Two strictly correlated electrons in a power-law cloud with a super-Gaussian core

In continuous three-dimensional space, two electrons have a density ρ that is the sum of a part ∝ exp(−r³), holding 0.25, and a part ∝ (1 + r²/16)⁻⁵, holding 1.75. Pairs at distance d repel with w = 1/d. V is the least mean repulsion of any plan, a joint distribution of the two positions with density ρ.

Bounds on the repulsion are rounded outwards (lower ones down, upper ones up). Gaps come from the printed numbers.

The distance is at most r₁ + r₂, with equality on opposite sides of the centre. Its mean is therefore at most ∫rρ ≈ 0.25·0.8930 + 1.75·2.716 ≈ 4.976, and as w is falling and convex, V ≥ w(∫rρ) ≥ 0.200. Placing the second electron at −r₁ gives V ≤ ∫ρ/(4r) ≤ 0.308. Convexity also makes it best to match small radii with large ones, since swapping partners brings two distances closer together whenever one pair has both larger radii. With N(r) the mean number within r, the optimal plan has N(r₁) = t and N(r₂) = 2 − t, for t uniform in (0, 1). The two radii meet at r = 2.22.

To bound its energy, cut t into K equal slices. Since w is convex, a pair's mean repulsion in a slice is at least w at its mean distance (Jensen), and at most the chord of w there, drawn across all distances that the positions' ranges allow (w at the least, if they are unbounded). For K = 5, with the chords from unrounded radii:
t | inner radius | outer radius | mean distance | repulsion ≥ | ≤
0 to 0.2 | 0 to 0.860 | 4.42 to ∞ | 0.623 + 5.73 | 0.1574 | 0.2260
0.2 to 0.4 | 0.860 to 1.19 | 3.55 to 4.42 | 1.03 + 3.94 | 0.2012 | 0.2043
0.4 to 0.6 | 1.19 to 1.53 | 3.00 to 3.55 | 1.3604 + 3.2613 | 0.2163 | 0.2184
0.6 to 0.8 | 1.53 to 1.88 | 2.58 to 3.00 | 1.705 + 2.788 | 0.2225 | 0.2243
0.8 to 1 | 1.88 to 2.22 | 2.22 to 2.58 | 2.0486 + 2.3997 | 0.2248 | 0.2263

Averaging over the slices, with the last upper bound standing for V in gap/V:
K | V ≥ | V ≤ | gap/V | time
1 | 0.200 | 0.451 | 122% | <0.01 s
2 | 0.202 | 0.271 | 34% | <0.01 s
5 | 0.20444 | 0.21986 | 7.5% | 0.01 s
20 | 0.20524 | 0.20729 | 1.0% | 0.05 s
100 | 0.205402 | 0.205642 | 0.12% | 0.2 s
500 | 0.205425 | 0.205458 | 0.016% | 1 s

The dual certificate is the Kantorovich potential u, with u′(r) = w′(r + f), where f is the partner's radius, and u(∞) = 0. Then u(r₁) + u(r₂) − w(d) is greatest on the plan, where it equals 0.385, so V = ∫ρu − 0.385. Uncertified values:
r | N(r) | f | w(r + f) | u(r) | u(f)
0.29 | 0.010 | 8.50 | 0.114 | 0.383 | 0.116
0.51 | 0.050 | 6.18 | 0.149 | 0.379 | 0.155
0.77 | 0.152 | 4.76 | 0.181 | 0.372 | 0.194
1 | 0.282 | 3.99 | 0.200 | 0.364 | 0.222
1.3 | 0.465 | 3.35 | 0.215 | 0.351 | 0.249
1.5 | 0.582 | 3.05 | 0.220 | 0.341 | 0.264
1.8 | 0.755 | 2.67 | 0.224 | 0.326 | 0.282
2 | 0.872 | 2.45 | 0.225 | 0.316 | 0.294
2.3 | 1.045 | 2.14 | 0.225 | 0.301 | 0.309
2.8 | 1.307 | 1.69 | 0.223 | 0.276 | 0.332
3.5 | 1.585 | 1.22 | 0.212 | 0.243 | 0.354
4.8 | 1.852 | 0.761 | 0.180 | 0.193 | 0.372